Temple and Lehmann bounds for a Coulomb-plus-square-root potential for bottom–charm mesons in the s wave

In the continuum in three dimensions, H = −0.4∇² + V(r), in GeV and GeV⁻¹, for a reduced mass of 1.25, with V(r) = −0.35/r + 0.7√r. Bound the lowest level E with ℓ = 0, using N-term polynomials in r times r e^(−r) or in r² times r e^(−0.3r²) as reduced radial functions. Errors are relative to the kinetic energy.

Bounds are rounded outwards (lower ones down, upper ones up), and Temple's parameter ρ is rounded down. Errors and the gap come from the printed numbers.

Temple's bound, E ≥ ⟨H⟩ − σ²/(ρ − ⟨H⟩) with σ² = ⟨H²⟩ − ⟨H⟩², follows from (H − E)(H − ρ) ≥ 0. It needs a ρ above ⟨H⟩ and no higher than the rest of this sector's spectrum. Interval arithmetic shows V ≥ 1.5445 − 1.464/r. That Coulomb potential, a constant plus 0.4[−b/r] with b = 3.66, adds 0.4[−b²/(2n + 2)²] to that constant for n nodes. It therefore has its second level at 1.5445 + 0.4[−(3.66/4)²] ≈ 1.2096, so take ρ = 1.2. For reference, node counting gives 0.856471813 < E < 0.856471815, with a kinetic energy near 0.370. The tables give the N-term Ritz upper bound, that state's variance and Temple bound, and Lehmann's lower bound. Brackets give errors from the middle of the node count's interval.

For u = r e^(−r), Hu/u = 0.45/r − 0.4 + 0.7√r. ⟨1/r⟩ = 1 and ⟨√r⟩ = 15√2 √π/32 ≈ 1.174982, so ⟨H⟩ ≈ 0.872487. The square is 0.2025/r² − 0.36/r + 0.63/√r + 0.16 − 0.56√r + 0.49r, so ⟨H²⟩ ≈ 0.40500 − 0.36000 + 0.59219 + 0.16000 − 0.65799 + 0.73500 ≈ 0.87420 and σ² ≈ 0.11297. Temple subtracts 0.11297/0.32751 ≈ 0.3449.
With u normalized and ru added, the matrices of 1, H and H² are S ≈ [[1, 1.5], [1.5, 3]], H ≈ [[0.872487, 1.28935], [1.28935, 3.11354]] and G ≈ [[0.874201, 0.912854], [0.912854, 3.82907]]. From the unrounded entries, Ritz's equation is λ² − 2.48393λ + 1.40546 ≈ 0. Lehmann's bound, the best Temple bound in the span, is the root below ρ of det(G − ρH − λ(H − ρS)), here λ² − 5.85788λ + 4.12521 ≈ 0.
N | Ritz | its σ² | its Temple bound | Lehmann
1 | 0.873 (4.5%) | 0.113 | 0.527 (89%) | 0.527 (89%)
2 | 0.872 (4.2%) | 0.0893 | 0.599 (70%) | 0.818 (10%)
3 | 0.8585 (0.55%) | 0.00706 | 0.837 (5.3%) | 0.8520 (1.2%)
4 | 0.856530 (0.016%) | 0.000591 | 0.8548 (0.45%) | 0.85593 (0.15%)
6 | 0.856487 (0.0041%) | 0.000128 | 0.85611 (0.098%) | 0.856391 (0.022%)
8 | 0.85647203 (0.000058%) | 0.0000168 | 0.856423 (0.013%) | 0.856461 (0.0029%)
At N = 8 (90 ms), the Ritz state's innermost 1% of probability carries 93% of σ², and its outermost 1% carries 1%. The node count's ρ = 1.43 would take Lehmann's bound to 0.8564665 (0.0014%).

For u = r e^(−0.3r²), Hu/u = −0.35/r + 0.72 + 0.7√r − 0.144r². ⟨1/r⟩ = 0.4√15/√π ≈ 0.87403874, ⟨√r⟩ ≈ 1.1783174 and ⟨r²⟩ = 5/2 = 2.5, so ⟨H⟩ ≈ 0.8789086. The square is 0.1225/r² − 0.504/r − 0.49/√r + 0.5184 + 1.008√r + 0.5908r − 0.20736r² − 0.2016r^(5/2) + 0.020736r⁴, so ⟨H²⟩ ≈ 0.1470000 − 0.4405155 − 0.4410726 + 0.5184000 + 1.1877440 + 0.8606368 − 0.5184000 − 0.6928507 + 0.2160000 ≈ 0.836942 and σ² ≈ 0.064462. Temple subtracts 0.064462/0.32109 ≈ 0.2008.
Adding r²u gives S ≈ [[1, 2.5], [2.5, 10.4167]], H ≈ [[0.878909, 2.19588], [2.19588, 12.0767]] and G ≈ [[0.836942, 2.02154], [2.02154, 15.8447]]. From the unrounded entries, Ritz's equation is λ² − 2.46064λ + 1.39020 ≈ 0. Lehmann's is λ² − 2.60189λ + 1.31369 ≈ 0.
N | Ritz | its σ² | its Temple bound | Lehmann
1 | 0.879 (6.1%) | 0.0645 | 0.678 (48%) | 0.678 (48%)
2 | 0.879 (6.1%) | 0.0644 | 0.678 (48%) | 0.685 (46%)
3 | 0.8635 (1.9%) | 0.0475 | 0.722 (36%) | 0.747 (30%)
4 | 0.8625 (1.6%) | 0.0461 | 0.725 (36%) | 0.747 (30%)
6 | 0.8595 (0.82%) | 0.0388 | 0.745 (30%) | 0.765 (25%)
8 | 0.8584 (0.52%) | 0.0344 | 0.757 (27%) | 0.774 (22%)
At N = 8 (0.1 s), the Ritz state's innermost 1% of probability carries 80% of σ², and its outermost 1% carries 1%.

With ρ = 1.2, the tables give at best 0.856461 ≤ E ≤ 0.85647203, a gap of 0.0030%.